Effective mass along ∇x from the ground state's density, in a hexagonal lattice with plane group p6mm

In the infinite continuum, H = −∇² + (∇²√ρ)/√ρ has ground state √ρ, where

ρ = 1 + 0.08 C₁ + 0.15 C₂ − 0.15 C₃
C₁ = cos x + cos y + cos(x − y)
C₂ = cos 2x + cos 2y + cos(2x − 2y)
C₃ = cos(3x − 2y) + cos(3x − y) + cos(2x − 3y) + cos(2x + y) + cos(x − 3y) + cos(x + 2y)

The coordinates are the phases of the reciprocal basis vectors, in which ∇² = ∂x² + ∂x∂y + ∂y². For small k along ∇x the lowest band is φ|k|². Bound φ = m/m*, which is also a mean-field condensate's superfluid fraction at this density.

Bounds are rounded outwards (lower ones down, upper ones up). Percentages come from the printed numbers.

For periodic u, the state √ρ exp(iκ(x + u)) has energy κ²J, where J = ⟨ρ|∇(x + u)|²⟩ is a mean over the cell. The best u is exact to order κ², so φ = min J. Subdividing the cell proves 0.26 ≤ ρ ≤ 1.68, so φ ≥ 0.26. By Cauchy–Schwarz, any conserved current also gives a lower bound. A uniform one gives φ ≥ 1/⟨1/ρ⟩ ≥ 0.84. At fixed x, ρ averages to 1 + 0.08 cos x + 0.15 cos 2x, so the best u(x) gives the harmonic mean of that, φ ≤ 0.987.

Any u has a residual r = ∇·ρ∇(x + u), and correcting it would lower J by exactly ⟨r (−∇·ρ∇)⁻¹ r⟩. Replacing ρ there by its extremes puts the minimum between J − R/0.26 and J − R/1.68, where R = ⟨r (−∇²)⁻¹ r⟩. These 27 waves are needed, with −∇²f = tf:

wave | t | mean square
f₁ = sin x | 1 | 1/2
f₂ = sin y + sin(x − y) | 1 | 1
f₃ = sin 2x | 4 | 1/2
f₄ = sin 2y + sin(2x − 2y) | 4 | 1
f₅ = sin(3x − y) + sin(2x + y) | 7 | 1
f₆ = sin(3x − 2y) + sin(x + 2y) | 7 | 1
f₇ = sin(2x − 3y) − sin(x − 3y) | 7 | 1
f₈ = sin(2x − y) + sin(x + y) | 3 | 1
f₉ = sin 3x | 9 | 1/2
f₁₀ = sin 3y + sin(3x − 3y) | 9 | 1
f₁₁ = sin(4x − 2y) + sin(2x + 2y) | 12 | 1
f₁₂ = sin(4x − y) + sin(3x + y) | 13 | 1
f₁₃ = sin(4x − 3y) + sin(x + 3y) | 13 | 1
f₁₄ = sin(3x − 4y) − sin(x − 4y) | 13 | 1
f₁₅ = sin 4x | 16 | 1/2
f₁₆ = sin 4y + sin(4x − 4y) | 16 | 1
f₁₇ = sin(5x − 2y) + sin(3x + 2y) | 19 | 1
f₁₈ = sin(5x − 3y) + sin(2x + 3y) | 19 | 1
f₁₉ = sin(3x − 5y) − sin(2x − 5y) | 19 | 1
f₂₀ = sin(5x − y) + sin(4x + y) | 21 | 1
f₂₁ = sin(5x − 4y) + sin(x + 4y) | 21 | 1
f₂₂ = sin(4x − 5y) − sin(x − 5y) | 21 | 1
f₂₃ = sin 5x | 25 | 1/2
f₂₄ = sin 5y + sin(5x − 5y) | 25 | 1
f₂₅ = sin(6x − 3y) + sin(3x + 3y) | 27 | 1
f₂₆ = sin(6x − 2y) + sin(4x + 2y) | 28 | 1
f₂₇ = sin(6x − 4y) + sin(2x + 4y) | 28 | 1

∇x·∇C₁ = −f₁ − 0.5 f₂, ∇x·∇C₂ = −2 f₃ − f₄ and ∇x·∇C₃ = −2.5 f₅ − 2 f₆ − 0.5 f₇. So u = 0 has r = −0.08 f₁ − 0.04 f₂ − 0.3 f₃ − 0.15 f₄ + 0.375 f₅ + 0.3 f₆ + 0.075 f₇ and R = 0.08²×(1/2)/1 + 0.04²×1/1 + 0.3²×(1/2)/4 + 0.15²×1/4 + 0.375²×1/7 + 0.3²×1/7 + 0.075²×1/7 ≈ 0.05543, giving 0.786 ≤ φ ≤ 0.968, which gains nothing from below. Next vary u in f₃, f₄, f₅ and f₆.

−∇·(C₁∇f₃) = f₁ + (5/2) f₅ + (3/2) f₈ + 3 f₉
−∇·(C₂∇f₃) = f₄ + 3 f₁₁ + 4 f₁₅
−∇·(C₃∇f₃) = (1/2) f₂ + (3/2) f₁₀ + (5/2) f₁₃ + 4 f₁₇ + (9/2) f₂₀
−∇·(C₁∇f₄) = f₂ + (5/2) f₆ + (5/2) f₇ + (3/2) f₈ + 3 f₁₀
−∇·(C₂∇f₄) = 2 f₃ − f₄ + 3 f₁₁ + 4 f₁₆
−∇·(C₃∇f₄) = f₁ − (1/2) f₂ + 3 f₉ − (3/2) f₁₀ + (5/2) f₁₂ − (5/2) f₁₄ + 4 f₁₈ + 4 f₁₉ + (9/2) f₂₁ + (9/2) f₂₂
−∇·(C₁∇f₅) = 5 f₃ + (13/4) f₆ + (9/4) f₈ + (15/2) f₉ + (9/2) f₁₁ + (19/4) f₁₂
−∇·(C₂∇f₅) = f₂ + (3/2) f₈ + 3 f₁₀ + 4 f₁₂ + (11/2) f₁₈ + 6 f₂₀
−∇·(C₃∇f₅) = (1/4) f₂ + (7/4) f₆ + (7/4) f₇ + 3 f₁₁ + 4 f₁₆ + (21/4) f₂₀ + (21/4) f₂₁ + (25/2) f₂₃ + (27/4) f₂₅ + 7 f₂₆
−∇·(C₁∇f₆) = (5/2) f₄ + (13/4) f₅ + (9/4) f₈ + (15/4) f₁₀ + (9/2) f₁₁ + (19/4) f₁₃
−∇·(C₂∇f₆) = 2 f₁ + 6 f₉ + 4 f₁₄ + (11/2) f₁₇ + 6 f₂₁
−∇·(C₃∇f₆) = −(1/4) f₂ + (7/4) f₅ − (7/4) f₇ + (3/4) f₈ + 8 f₁₅ + (21/4) f₂₀ + (21/4) f₂₂ + (25/4) f₂₄ + (27/4) f₂₅ + 7 f₂₇

With coefficients c₃, c₄, c₅ and c₆, J = 1 + 0.3 c₃ + 0.3 c₄ − 0.75 c₅ − 0.6 c₆ + 2 c₃² + 0.3 c₃c₄ + 0.4 c₃c₅ + 3.85 c₄² + 0.4 c₄c₆ + 7 c₅² − 0.005 c₅c₆ + 7 c₆². Near its minimum, u = −0.078 f₃ − 0.038 f₄ + 0.056 f₅ + 0.044 f₆ has J ≈ 0.9485 and
r = −0.09266 f₁ − 0.04791 f₂ + 0.001 f₃ − 0.0008 f₄ − 0.00129 f₅ − 0.00026 f₆ + 0.08575 f₇ − 0.01173 f₈ − 0.07158 f₉ − 0.03828 f₁₀ + 0.0414 f₁₁ − 0.06913 f₁₂ − 0.04597 f₁₃ − 0.01215 f₁₄ + 0.0996 f₁₅ + 0.0564 f₁₆ − 0.0831 f₁₇ − 0.069 f₁₈ − 0.0228 f₁₉ − 0.0243 f₂₀ − 0.02115 f₂₁ + 0.009 f₂₂ + 0.105 f₂₃ + 0.04125 f₂₄ + 0.10125 f₂₅ + 0.0588 f₂₆ + 0.0462 f₂₇.
Then R ≈ 0.0109 (its largest parts being 39% from f₁, 21% from f₂ and 9.6% from f₇), so 0.906 ≤ φ ≤ 0.943. The best u has the symmetry of ∇x·∇ρ, and all such waves up to a cutoff give:

symmetrized waves in u | J ≤ | φ ≥ | φ ≤ | width/(1 − φ) | time
8 with t ≤ 7 | 0.942 | 0.927 | 0.940 | 21% | 5 ms
19 with t ≤ 19 | 0.9389 | 0.9330 | 0.9380 | 7.9% | 0.8 ms
42 with t ≤ 43 | 0.93702 | 0.93648 | 0.93693 | 0.71% | 1 ms
94 with t ≤ 100 | 0.936805 | 0.936789 | 0.936803 | 0.022% | 6 ms
207 with t ≤ 223 | 0.93679889 | 0.93679876 | 0.93679887 | 0.00017% | 3 ms

So 1.06746499 ≤ m*/m ≤ 1.06746512. Second order in ρ − 1 gives 1 − 0.05543, which is provably too high, by about 12% of 1 − φ.

Changing the modulation gives:

ρ | second order | certified φ
1 + 0.04 C₁ + 0.075 C₂ − 0.075 C₃ | 0.9861 | [0.9855, 0.9856]
1 − 0.04 C₁ − 0.075 C₂ + 0.075 C₃ | 0.9861 | [0.9862, 0.9863]
1 + 0.15 C₂ − 0.15 C₃ | 0.9494 | [0.9446, 0.9447]
1 + 0.08 C₁ − 0.15 C₃ | 0.9615 | [0.9592, 0.9593]
1 + 0.08 C₁ + 0.15 C₂ | 0.9783 | [0.9794, 0.9795]